A conformal image of the disc, of degree 4

The region is the image of |z| < 1 under f = z + z²/2 + 2z³/9 + z⁴/12. Bound the lowest eigenvalue λ of the continuum −∇² with a hard wall.

Bounds are rounded outwards (lower ones down, upper ones up). Gaps and percentages come from the printed bounds.

Here f′ = 1 + z + 2z²/3 + z³/3. As (1 − z)f′ = 1 − z²/3 − z³/3 − z⁴/3 has a positive real part, f is close-to-convex and so one-to-one (Kaplan). Pulled back to the disc, with z = r exp(iθ), the problem is −∇²ψ = λ|f′|²ψ. The area is π(1 + 1/2 + 4/27 + 1/36) ≤ 1.67593π, so with j = 2.4048255…, Faber–Krahn gives λ ≥ j²/1.67593 ≥ 3.450. The trial state 1 − r² gives λ ≤ 1/(1/6 + 1/24 + 1/135 + 1/1080) ≤ 4.616. The torsion function solves −∇²w₁ = |f′|² term by term:

source | term of w₁ | ∫source×w₁/π
1 | (1 − r²)/4 | 383/2160
r² | (1 − r⁴)/16 | 133/2160
4r⁴/9 | (1 − r⁶)/81 | 0.01402
r⁶/9 | (1 − r⁸)/576 | 0.00214
2r × cos θ | (r − r³)/4 × cos θ | 7/120
4r³/3 × cos θ | (r − r⁵)/18 × cos θ | 193/9720
4r⁵/9 × cos θ | (r − r⁷)/108 × cos θ | 0.00403
4r²/3 × cos 2θ | (r² − r⁴)/9 × cos 2θ | 13/1620
2r⁴/3 × cos 2θ | (r² − r⁶)/48 × cos 2θ | 7/2880
2r³/3 × cos 3θ | (r³ − r⁵)/24 × cos 3θ | 1/1440

The last column adds up to m₁ ≤ 0.34842. The disc with the same torsional rigidity πm₁ has a lower level (Kohler-Jobin), so λ ≥ j²/√(8m₁) ≥ 3.4639. Iterate −∇²wₙ₊₁ = |f′|²wₙ exactly, with mₙ = ∫|f′|²wₙ/π and m₀ = area/π. Then wₙ has the energy m₂ₙ₋₁/m₂ₙ, an upper bound, and the variance m₂ₙ₋₂/m₂ₙ − (m₂ₙ₋₁/m₂ₙ)². From below, Payne–Rayner's (∫ψ)² ≥ (4π/λ)∫ψ² gives λ²ⁿ⁺¹ ≥ 4/m₂ₙ, and Temple can use λ₂ ≥ 6.9, twice Faber–Krahn's bound (Krahn–Szegő).

n | m₂ₙ₋₁ | m₂ₙ | variance | Payne–Rayner | Temple | upper | Temple's gap/upper | time so far
1 | 0.348418 | 0.0966395 | 4.344 | 3.4591 | 2.286 | 3.6054 | 37% | 2 ms
2 | 0.0276493 | 0.00795071 | 0.061 | 3.4700 | 3.459 | 3.4776 | 0.53% | 9 ms
3 | 0.00228838 | 0.000658759 | 0.00212 | 3.4711 | 3.47315 | 3.473775 | 0.018% | 30 ms

The best mixtures of the first two, three and four iterates put λ in [3.4657, 3.4743], [3.473601, 3.473628] and [3.473625, 3.473626]. Against the last upper bound, Faber–Krahn is 0.68% too low, and Kohler-Jobin 0.28%.